Stark shift of thietane 1-oxide at 40 kV/cm

Treat thietane 1-oxide (SMILES O=S1CCC1), in one puckered conformation, as a rigid rotor with principal axes a, b and c, ignoring nuclear spin and any torsion or inversion (whose tunnelling can average away a component of a real dipole). Its calculated dipole (B3LYP/def2-SVPD) is 4.3 D along the a axis and 0.68 D along the c axis. With no angular momentum about the field, a state is a function of the field's direction n = (x, y, z) in the frame (a, b, c). In GHz, with its rounded rotational constants, a coupling of 0.5034 per D·kV/cm and L = −i n×∇ on the unit sphere,

H = 8.56 L_x² + 3.47 L_y² + 2.91 L_z² − 86.6x − 13.7z.

Bound its lowest eigenvalue E, and how well 40 kV/cm orients the dipole. All claims are about this model, not about experiment.

Bounds, including derived ones and any figure marked "at least", are rounded outwards (lower ones down, upper ones up), and the field term's minimum is rounded down. Gaps and percentages come from the printed bounds.

The field term alone gives E ≥ −87.6770. To use the kinetic energy, take Barta's bound E ≥ min Hψ/ψ with ψ = exp(k·n). The linear part of this local energy is (6.38k_x − 86.6)x + (12.03k_z − 13.7)z, when k_y = 0, and the rest is −8.56(n×k)_x² − 3.47(n×k)_y² − 2.91(n×k)_z². Cancelling the linear part, with k ≈ (13.6, 0, 1.14), proves E ≥ −644, worse than before. The better choice k = (3.28, 0, 0.427) has

Hψ/ψ ≈ −65.674x − 8.563z − 0.633x² + 9.72xz − 32.868y² − 37.332z².

Add 37.98(x² + y² + z² − 1), which is zero, and complete the squares:

37.35(x + 0.1301z − 0.8792)² + 5.112y² + 0.01594(z − 0.5395)² − 66.856.

Done in exact fractions, this gives E ≥ −66.86.

From above, k = (3.65, 0, 0.47) has |⟨n⟩| = coth 2|k| − 1/(2|k|) = 0.8641363, with |k| = 3.680136, and energy (0.8641363/3.680136)(3.19·3.65² + 6.015·0.47² − 86.6·3.65 − 13.7·0.47). Hence E ≤ −65.442.

For a convergent ladder, keep the spherical harmonics up to J, and within the rest replace the field term by its minimum, about −87.6770. That lowers H and leaves only shell J + 1 coupled; higher shells lie above 2.91(J + 2)(J + 3) − 87.6770. At J = 0 the coupled levels solve E = −86.6²/[3(−81.30 − E)] − 13.7²/[3(−75.65 − E)], the rest of shell 1 lies at −76.21, and the bound is the least of all these.

J | lower | Ritz (upper) | gap/|E| | time
0 | −106 | 0 | 162% | 7 ms
1 | −96 | −47 | 75% | 6 ms
2 | −81 | −60 | 32% | 5 ms
3 | −67.9 | −64.6 | 5.0% | 6 ms
4 | −65.61 | −65.38 | 0.35% | 9 ms
5 | −65.485 | −65.472 | 0.020% | 9 ms
6 | −65.47947 | −65.47901 | 0.00070% | 10 ms
7 | −65.479307 | −65.479295 | 1.8×10⁻⁵% | 20 ms
8 | −65.479304 | −65.479303 | 1.5×10⁻⁶% | 20 ms

So the exponentials miss E by 2.1% from below and 0.057% from above, and the ladder passes them at J = 4 and J = 5. Second-order perturbation theory, −(86.6²/6.38 + 13.7²/12.03)/3 = −397, is too low by at least 330. Harmonic libration about the field, with quanta 23.12 and 24.67, gives half their sum less 87.6770, or −63.78, too high by at least 1.6. Taken alone, the dipole along a gives [−64.729, −64.728] and the dipole along c gives [−4.2069, −4.2068]; their sum is too low by at least 3.4.

E is concave in the field, and its slope against the relative field is −√(86.6² + 13.7²)⟨cos⟩, for the angle between dipole and field. At 39.6 and 40.4 kV/cm it is at least −64.72241 and −66.2368, against at most −65.4793 midway. So (−64.72241 + 65.4793)/0.01 ≤ √(86.6² + 13.7²)⟨cos⟩ ≤ (−65.4793 + 66.2368)/0.01, and for thietane 1-oxide ⟨cos⟩ lies in [0.86327, 0.86397]. The last Ritz state has ⟨n⟩ = (0.857, 0, 0.109), uncertified, for a dipole along (0.988, 0, 0.156). The next eigenvalue of this H, 6.38 above E without a field, lies in [−37.22824, −37.22823] by the last row's matrices, which is 28.2510 to 28.2511 above it.

Gaps and ratios use the printed bounds unless stated. Intermediate decimals and uncertified values are each rounded from full precision. The comparisons with E use the table's best bounds, which are tighter than the worked exponentials'.